OHe⁹⁺ at a bond length of 0.3: a lower bound from the local energy, built term by term

An electron moves around two fixed nuclei on the z axis: A, of charge 8, at z = −0.15, and B, of charge 2, at z = 0.15. Its distances are a from A and b from B. E is the ground-state energy. In atomic units, without the constant Coulomb energy between A and B,
  H = −∇²/2 + V, with V = −8/a − 2/b.
A large variational calculation gives E ≈ −38.6912 (computed), and the continuum starts at 0. The task is to prove a lower bound without a basis set.

The configurations are |a − b| ≤ 0.3 ≤ a + b. Let c = (a² + b² − 0.09)/(2ab), the cosine of the angle between the directions to A and B. The lowest state is unique and has no nodes, so it is a function of a and b. With Δ = ∇²,
  |∇a|² = 1, |∇b|² = 1, ∇a·∇b = c, Δa = 2/a, Δb = 2/b.

The local energy of φ = exp(−S) is
  W = Hφ/φ = V + ΔS/2 − |∇S|²/2.
For any state ψ of this form, integration by parts gives ⟨ψ|H − W|ψ⟩ = ∫|∇ψ − ψ∇φ/φ|²/2 ≥ 0, so E ≥ inf W (Barta's inequality). Here S must be finite inside the region. It may have cusps, but no kink across a surface, which would add a delta function to W. W is concave in the coefficients of S, so optimizing them is a convex problem with one constraint for each configuration, and only a few constraints are active. Adding a multiple of f to S changes W at the rate Δf/2 − ∇S·∇f. It can raise the best bound by at most its coefficient times the sum of these rates, weighted by the active constraints' Lagrange multipliers. Limits are for ε → 0⁺. Where W diverges, the constraint is that its leading coefficient is not negative, and the rates are those of that coefficient. The rates use the printed coefficients. Multipliers and optimized values are only computed. The multipliers add up to 1, apart from those where W diverges, and negligible ones are left out. “Proved” means that W ≥ the bound, with its denominators cleared, was verified rigorously for all configurations by Bernstein subdivision. Proved bounds are rounded down, and the gaps and their percentages come from the bounds and E as printed.

Start with S = αa + βb, for which
  W = (α − 8)/a + (β − 2)/b − α²/2 − β²/2 − αβc.
With β = 2 and α = 8, E ≥ −50 is proved, which leaves a gap of 11 to the computed E.
At the optimum, the active constraints are:
  (1) a = 0.2, b = 0.5 (on the axis, on the side of A): W = −α²/2 − αβ − β²/2 + 5α + 2β − 44, multiplier 1
  (2) a = 0.3 + ε, b = ε (at B): εW → β − 2, multiplier 8
  (3) a = ε, b = 0.3 + ε (at A): εW → α − 8, multiplier 5
Constraint (1) lies on a = b − 0.3, where
  W = (β − 2)/b − (α + β)²/2 + 10(α − 8)/(10b − 3).

Each new term comes from a scan of simple ones, with constants sized from the variational wave function. Every candidate in turn is added, with all the coefficients roughly optimized, and one is picked by how much of the gap it closes, with a penalty for a long Δf. The other candidates shown are sampled afterwards, favouring those that gain, but leaving out any that beat it or nearly tie. Pairs of the candidates shown are tried too, though some may be skipped. A pair is kept only if it looks clearly better than those tried that include the term picked and have no tiny coefficient. The search also tries dropping a term that it added earlier, or changing any constant in it. These tries are reported only when they are adopted.

Round 1. About 35 candidates are tried for a term γf, including these:
  f = ab/(0.2 + a + b), Δf = 2a/(b(0.2 + a + b)) + 2b/(a(0.2 + a + b)) + 2c/(0.2 + a + b) − 2a(2 + c)/(0.2 + a + b)² − 2b(2 + c)/(0.2 + a + b)² + 4ab(1 + c)/(0.2 + a + b)³.
  f = a/(a + b), Δf = 2/(a(a + b)) − 2(2 + c)/(a + b)² − 2a/(b(a + b)²) + 4a(1 + c)/(a + b)³.
  f = a²/(0.2 + a), Δf = 6/(0.2 + a) − 6a/(0.2 + a)² + 2a²/(0.2 + a)³.
  f = ln(a + b), Δf = 2/(a(a + b)) + 2/(b(a + b)) − 2(1 + c)/(a + b)².
  f = ab/(a + b), Δf = 2a/(b(a + b)) + 2b/(a(a + b)) + 2c/(a + b) − 2a(2 + c)/(a + b)² − 2b(2 + c)/(a + b)² + 4ab(1 + c)/(a + b)³.
  f = (a − b)⁶, Δf = 12(a − b)⁵/a − 12(a − b)⁵/b + 60(1 − c)(a − b)⁴.
With all the coefficients optimized again:
  f | rates at (1), (2), (3) | weighted sum | best γ | bound
  ab/(0.2 + a + b) | −3.0, 0.6, 0.6 | 4.8 | 3.4 | −41.1
  a/(a + b) | −3.6, −3.3, 3.3 | −14 | no gain (meaning under about 1% of what is left to gain)
  a²/(0.2 + a) | −3.1, 0, 0 | −3.1 | no gain
  ln(a + b) | −23, 3.3, 3.3 | 20 | no gain
  ab/(a + b) | −3.5, 1, 1 | 9.5 | 2.6 | −42.1
  (a − b)⁶ | −0.044, −0.015, −0.015 | −0.24 | −60 | −43.2
Keep ab/(0.2 + a + b), so that S = αa + βb + γab/(0.2 + a + b).
With γ = 3.4, β = 0.42 and α = 6.4, E ≥ −41.3 is proved, which leaves a gap of 2.6.
At the optimum, the active constraints are:
  (1) a = 0.12, b = 0.42 (on the axis, on the side of A): multiplier 0.45
  (2) a = 0.42, b = 0.12 (on the axis, on the side of B): multiplier 0.3
  (3) a = 0.066, b = 0.234 (between A and B, on the side of A): multiplier 0.25
Constraint (2) lies on a = 0.3 + b, where
  W = (β − 2)/b + γ(3 + 10b)/(10b(0.5 + 2b)) + γ/(0.5 + 2b) + 10γb/((0.5 + 2b)(3 + 10b)) − 3γ(3 + 10b)/(10(0.5 + 2b)²) − 3γb/(0.5 + 2b)² + 2γb(3 + 10b)/(5(0.5 + 2b)³) + 10(α − 8)/(3 + 10b) − (α + β + 0.1γ(3 + 10b)/(0.5 + 2b) + γb/(0.5 + 2b) − 0.2γb(3 + 10b)/(0.5 + 2b)²)²/2.

Round 2. About 35 candidates are tried for a term δf, including these:
  f = 1/(a² + b²), Δf = −12/(a² + b²)² + 8a²/(a² + b²)³ + 8b²/(a² + b²)³ + 16abc/(a² + b²)³.
  f = b/(0.2 + a), Δf = 2/(b(0.2 + a)) − 2b/(a(0.2 + a)²) − 2c/(0.2 + a)² + 2b/(0.2 + a)³.
  f = 1/(a + b), Δf = −9/(50ab(a + b)³).
  f = ab, Δf = 2a/b + 2b/a + 2c. It makes ε²W → −2δ² at a = 1/ε + 0.3, b = 1/ε, so δ = 0.
  f = ab/(2 + a + b), Δf = 2a/(b(2 + a + b)) + 2b/(a(2 + a + b)) + 2c/(2 + a + b) − 2a(2 + c)/(2 + a + b)² − 2b(2 + c)/(2 + a + b)² + 4ab(1 + c)/(2 + a + b)³.
  f = ln(0.02 + a²), Δf = 6/(0.02 + a²) − 4a²/(0.02 + a²)².
  f = ab/(0.05 + ab), Δf = −(9 − 300a² − 180ab − 300b² + 2000a³b + 2000ab³)/(5ab(1 + 20ab)³).
With all the coefficients optimized again:
  f | rates at (1), (2), (3) | weighted sum | best δ | bound
  1/(a² + b²) | 260, 260, −1900 | −280 | −0.0013 | −40.82
  b/(0.2 + a) | −15, −0.68, 43 | 3.8 | 0.12 | −40.86
  1/(a + b) | 48, 48, −220 | −19 | −0.011 | −40.93
  ab/(2 + a + b) | −0.063, −0.063, 0.65 | 0.12 | 1.5 | −40.93
  ln(0.02 + a²) | 2.3, −31, 70 | 9.2 | 0.079 | −40.69
  ab/(0.05 + ab) | −14, −14, 14 | −7 | −0.089 | −40.58
Keep ab/(0.05 + ab), so that S = αa + βb + γab/(0.2 + a + b) + δab/(0.05 + ab).
With δ = −0.09, γ = 3.4, β = 0.52 and α = 6.52, E ≥ −40.6 is proved, which leaves a gap of 1.9.
At the optimum, the active constraints are:
  (1) a = 0.48, b = 0.18 (on the axis, on the side of B): multiplier 0.51
  (2) a = 0.0505, b = 0.2495 (between A and B, on the side of A): multiplier 0.27
  (3) a = 0.18, b = 0.48 (on the axis, on the side of A): multiplier 0.2
  (4) a = 0.03, b = 0.33 (on the axis, on the side of A): multiplier 0.02

Round 3. About 30 candidates are tried for a term ηf, including these:
  f = ln(0.5 + a + b), Δf = 2/(a(0.5 + a + b)) + 2/(b(0.5 + a + b)) − 2(1 + c)/(0.5 + a + b)².
  f = ln(0.02 + a²).
  f = ln(a + b).
  f = ab/(2 + a + b).
  f = a²/(0.2 + a).
  f = a²/(0.5 + a), Δf = 6/(0.5 + a) − 6a/(0.5 + a)² + 2a²/(0.5 + a)³.
With all the coefficients optimized again:
  f | rates at (1), (2), (3), (4) | weighted sum | best η | bound
  ln(0.5 + a + b) | −9.9, 30, −9.9, 20 | 1.5 | 0.66 | −40.02
  ln(0.02 + a²) | −29, 91, −26, 110 | 6.8 | 0.018 | −40.55
  ln(a + b) | −19, 79, −19, 38 | 8.6 | 0.12 | −40.09
  ab/(2 + a + b) | −0.69, 1.1, −0.69, 3.7 | −0.12 | −4.4 | −40.43
  a²/(0.2 + a) | −5.9, 7.1, −1.5, 9.3 | −1.2 | no gain
  a²/(0.5 + a) | −4.6, 3.7, −0.65, 4.4 | −1.4 | no gain
Keep ln(0.5 + a + b), so that S = αa + βb + γab/(0.2 + a + b) + δab/(0.05 + ab) + η ln(0.5 + a + b).
With η = 0.7, δ = −0.22, γ = 4.64, β = −0.338 and α = 5.67, E ≥ −40.08 is proved, which leaves a gap of 1.4.
At the optimum, the active constraints are:
  (1) a = 0.092, b = 0.283 (on the side of A): multiplier 0.55
  (2) a = 0.184, b = 0.484 (on the axis, on the side of A): multiplier 0.37
  (3) a = 0.49, b = 0.19 (on the axis, on the side of B): multiplier 0.08
  (4) a = 0.3 + ε, b = ε (at B): εW → β + 3γ/5 + 6δ + 5η/4 − 2, multiplier 0.97

Round 4. About 25 candidates are tried for a term ζf, including these:
  f = a²/(0.1 + a²), Δf = 6/(0.1 + a²) − 14a²/(0.1 + a²)² + 8a⁴/(0.1 + a²)³.
  f = ln(0.05 + a² + b²), Δf = 64(6 + 25a² + 25b²)/(1 + 20a² + 20b²)².
  f = 1/(a² + b²).
  f = ab/(0.2 + ab), Δf = −(9 − 300a² − 45ab − 300b² + 500a³b + 500ab³)/(20ab(1 + 5ab)³).
  f = (a − b)³, Δf = −6a²/b + 30a + 6b²/a − 30b − 12ac + 12bc.
With all the coefficients optimized again:
  f | rates at (1), (2), (3), (4) | weighted sum | best ζ | bound
  a²/(0.1 + a²) | 11, −6.6, −7.2, 0 | 3.0 | 0.15 | −39.89
  ln(0.05 + a² + b²) | 22.0, −26.2, −26.2, 0 | 0.31 | 0.11 | −39.99
  1/(a² + b²) | −47, 170, 160, 0 | 50 | 0.00057 | −40.00
  ab/(0.2 + ab) | 2.9, −7.9, −8.1, 1.5 | −0.52 | −0.19 | −39.97
  (a − b)³ | −1.2, 0.91, −0.87, −0.27 | −0.65 | −0.61 | −39.81
Keep (a − b)³, so that S = αa + βb + γab/(0.2 + a + b) + δab/(0.05 + ab) + η ln(0.5 + a + b) + ζ(a − b)³.
With ζ = −0.6, η = 0.8, δ = −0.21, γ = 4.55, β = −0.62 and α = 5.7, E ≥ −39.84 is proved, which leaves a gap of 1.1.
At the optimum, the active constraints are:
  (1) a = 0.153, b = 0.453 (on the axis, on the side of A): multiplier 0.484
  (2) a = 0.11, b = 0.24 (on the side of A): multiplier 0.42
  (3) a = 0.455, b = 0.155 (on the axis, on the side of B): multiplier 0.08
  (4) a = 0.01, b = 0.31 (on the axis, on the side of A): multiplier 0.009
  (5) a = 0.31, b = 0.01 (on the axis, on the side of B): multiplier 0.007

Round 5. Try other constants in the term ab/(0.2 + a + b), written as ab/(k + a + b):
  k = 0.03: −40.24
  k = 0.1: −39.98
  k = 0.5: −39.57
  k = 1: −39.29
Keep k = 1, so that S = αa + βb + γab/(1 + a + b) + δab/(0.05 + ab) + η ln(0.5 + a + b) + ζ(a − b)³.
With ζ = −1, η = 1.4, δ = −0.07, γ = 8.7, β = −1.607 and α = 4.933, E ≥ −39.31 is proved, which leaves a gap of 0.62.
At the optimum, the active constraints are:
  (1) a = 0.157, b = 0.457 (on the axis, on the side of A): multiplier 0.54
  (2) a = 0.114, b = 0.245 (on the side of A): multiplier 0.46
  (3) a = 0.3 + ε, b = ε (at B): εW → β + 3γ/13 + 6δ − 0.27ζ + 1.25η − 2, multiplier 0.67
  (4) a = ε, b = 0.3 + ε (at A): εW → α + 3γ/13 + 6δ + 0.27ζ + 1.25η − 8, multiplier 0.61

Round 6. About 25 candidates are tried for a term κf, including these:
  f = a/(a + b).
  f = b²/(0.1 + b²), Δf = 6/(0.1 + b²) − 14b²/(0.1 + b²)² + 8b⁴/(0.1 + b²)³.
  f = ln(0.05 + a² + b²).
  f = (a − b)⁶.
  f = a²/(0.02 + a²), Δf = 6/(0.02 + a²) − 14a²/(0.02 + a²)² + 8a⁴/(0.02 + a²)³.
With all the coefficients optimized again:
  f | rates at (1), (2), (3), (4) | weighted sum | best κ | bound
  a/(a + b) | −2.6, −5.0, −3.3, 3.3 | −3.9 | no gain
  b²/(0.1 + b²) | −7.86, 9.24, 0, 0 | 0.006 | no gain
  ln(0.05 + a² + b²) | −25, 34, 0, 0 | 2.1 | 0.11 | −39.06
  (a − b)⁶ | −0.061, 0.013, −0.015, −0.015 | −0.046 | −11 | −38.98
  a²/(0.02 + a²) | −19, −5.8, 0, 0 | −13 | −0.0079 | −39.25
Keep (a − b)⁶, so that S = αa + βb + γab/(1 + a + b) + δab/(0.05 + ab) + η ln(0.5 + a + b) + ζ(a − b)³ + κ(a − b)⁶.
With κ = −11, ζ = −1.3, η = 1.2, δ = −0.075, γ = 7.8, β = −1.36 and α = 5.341, E ≥ −38.99 is proved, which leaves a gap of 0.30.
At the optimum, the active constraints are:
  (1) a = 0.214, b = 0.494 (on the side of A): multiplier 0.4
  (2) a = 0.075, b = 0.317 (on the side of A): multiplier 0.31
  (3) a = 0.159, b = 0.201 (on the side of A): multiplier 0.29
  (4) a = 0.3 + ε, b = ε (at B): εW → β + 3γ/13 + 6δ − 0.27ζ + 1.25η − 0.01458κ − 2, multiplier 0.37
  (5) a = ε, b = 0.3 + ε (at A): εW → α + 3γ/13 + 6δ + 0.27ζ + 1.25η − 0.01458κ − 8, multiplier 0.2

Round 7. About 25 candidates are tried for a term νf, including these:
  f = ln(0.2 + a² + b²), Δf = (69 + 100a² + 100b²)/(1 + 5a² + 5b²)².
  f = ln(0.05 + a²), Δf = 6/(0.05 + a²) − 4a²/(0.05 + a²)².
  f = ln(0.05 + a² + b²).
  f = 1/(a + b).
  f = b/(0.2 + a).
With all the coefficients optimized again:
  f | rates at (1), (2), (3), (4), (5) | weighted sum | best ν | bound
  ln(0.2 + a² + b²) | −15.6, 6.52, 15.9, 0, 0 | 0.39 | 0.12 | −38.956
  ln(0.05 + a²) | −16.6, 28.4, −0.150, 0, 0 | 2.1 | 0.012 | −38.965
  ln(0.05 + a² + b²) | −25, 7.9, 33, 0, 0 | 2.0 | 0.060 | −38.897
  1/(a + b) | 31, 10, −20, −11, −11 | 3.4 | 0.0028 | −38.972
  b/(0.2 + a) | −2.2, −11, 29, 2, −7.5 | 3.4 | no gain
Keep ln(0.05 + a² + b²), so that S = αa + βb + γab/(1 + a + b) + δab/(0.05 + ab) + η ln(0.5 + a + b) + ζ(a − b)³ + κ(a − b)⁶ + ν ln(0.05 + a² + b²).
With ν = 0.06, κ = −7, ζ = −1.3, η = 1.2, δ = −0.047, γ = 8.8, β = −1.7 and α = 5.009, E ≥ −38.91 is proved, which leaves a gap of 0.22.

In all, S = 5.009a − 1.7b + 8.8ab/(1 + a + b) − 0.047ab/(0.05 + ab) + 1.2 ln(0.5 + a + b) − 1.3(a − b)³ − 7(a − b)⁶ + 0.06 ln(0.05 + a² + b²)
gives E ≥ −38.91. The gap is 1.9% of the first one, and 0.57% of the binding energy. Optimized, all the terms give −38.90, and leaving out one that was added earlier would give:
  without ab/(1 + a + b): −40.23
  without ab/(0.05 + ab): −39.03
  without ln(0.5 + a + b): −40.33
  without (a − b)³: −39.84
  without (a − b)⁶: −39.06